An acceptor in a cubic valence band

The Luttinger parameters are γ₁ = 1, γ₂ = 0.3 and γ₃ = 0.35. With spin-3/2 matrices J, in effective atomic units, H = 0.875p² − 0.3Σ_a p_a²J_a² − 0.35Σ_(a<b) p_ap_b(J_aJ_b + J_bJ_a) − 1/r. Enclose E, the lowest level with F_z = L_z + J_z ≡ 1/2 mod 4 and odd parity, in the 3D continuum.

Bounds, including intermediate ones, are rounded outwards (lower ones down, upper ones up). Gaps and percentages come from the printed numbers.

The bands' inverse masses are 0.4 and 1.6 along [001], and 0.3 and 1.7 along [111]. The kinetic energy is ½p·Gp for a 12×12 matrix G, whose symmetric choice has eigenvalues −0.3223 (×4), 1.272 (×4), 1.45 (×2) and 2.65 (×2). The momenta commute, so 0.48iε_abc J_c + 0.07iε_abc J_c³ can be added to G_ab for free, which makes them 0.2920 (×4), 0.3043 (×4), 0.59875 (×2) and 4.20875 (×2).

The kinetic energy is at least 0.1455p², and the sector's lowest Coulomb level has n = 2, so E ≥ −1/(2·0.291·2²) ≥ −0.4296. From above, the trial function r e^(−λr) with nℓ, m, spin = 2p, 1, −1/2 has ⟨H⟩ = 0.44λ² − 0.5λ, and λ = 0.57 gives E ≤ −0.1420.

To prove E ≥ ε, show that H − ε has no negative eigenvalue. For a share t of the kinetic energy, write H − ε = [t(p² + λ²)/2 − 1/r] + W. The bracket is diagonal in the Sturmians, which are Coulomb functions with the common exponent λ and ⟨1/r⟩ = 1. Its entries are tλn − 1, with n = radial nodes + ℓ + 1, so only the first few are negative. W is a sum of squares ‖Xψ‖². Projecting each Xψ on a few Sturmians can only lower it, and leaves a finite matrix (Bazley–Fox).

Now every square is projected on n ≤ N + 1 and ℓ ≤ max ℓ + 1. The upper bound is Rayleigh–Ritz's on n ≤ N, with its own λ, and both are checked in interval arithmetic.
N | max ℓ | functions | λ | t | lower | upper | gap/binding | seconds, given λ
2 | 1 | 3 | 1.6 | 0.278 | −0.357 | −0.264 | 0.27 | 0.04
3 | 2 | 6 | 1.5 | 0.29 | −0.3525 | −0.265 | 0.26 | 0.05
4 | 3 | 16 | 2 | 0.17 | −0.3450 | −0.3397 | 0.015 | 0.05
6 | 5 | 47 | 2 | 0.17 | −0.34332 | −0.34231 | 0.0029 | 0.07
8 | 6 | 89 | 2 | 0.17 | −0.34309 | −0.34284 | 7.3e-4 | 0.08
11 | 7 | 212 | 2.5 | 0.1 | −0.342998 | −0.342965 | 9.6e-5 | 0.2
15 | 8 | 356 | 3 | 0.076 | −0.3429823 | −0.3429765 | 1.7e-5 | 0.4
19 | 9 | 690 | 3 | 0.076 | −0.34297956 | −0.34297868 | 2.6e-6 | 1
The binding energy obeys 0.34297868 ≤ −E ≤ 0.34297956, and relative gaps use its lower end. The earlier lower bound falls short of the best upper one by 25% (G's least eigenvalue).

At N = 11 and ε = −0.342998, W = ½p·(G − 0.1)p + 0.030498.

Keeping only the lowest angular momenta, at N = 11 and the same λ, with t searched afresh:
max ℓ | its weight in ψ at N = 19 (uncertified) | lower | upper
1 | 0.9409 | −0.361 | −0.265
3 | 0.0580 | −0.34348 | −0.34201
5 | 0.0010 | −0.343018 | −0.342891

The best Ritz function's moments (uncertified), with the first trial's in brackets, are ⟨1/r⟩ ≈ 0.686 (0.285), ⟨r⟩ ≈ 1.85 (4.39), ⟨p²⟩ ≈ 2.01 (0.325), ⟨J_z⟩ ≈ 0.402 (−0.500) and ⟨J_z²⟩ ≈ 1.10 (0.250).

Other levels, bounded the same way:
sector | level | lower | upper | level − E ≥ | ≤
F_z ≡ 3/2 mod 4, even | 1 | −0.85084 | −0.85027 | −0.50787 | −0.50729
F_z ≡ 1/2 mod 4, even | 1 | −0.85084 | −0.85027 | −0.50787 | −0.50729
F_z ≡ 3/2 mod 4, odd | 1 | −0.34300 | −0.34296 | −0.00003 | 0.00002

Varying a factor on γ₂ and γ₃:
factor | binding at least | at most
0.3 | 0.15093 | 0.15095
0.6 | 0.19607 | 0.19608
0.9 | 0.28771 | 0.28774
1 | 0.34297 | 0.34298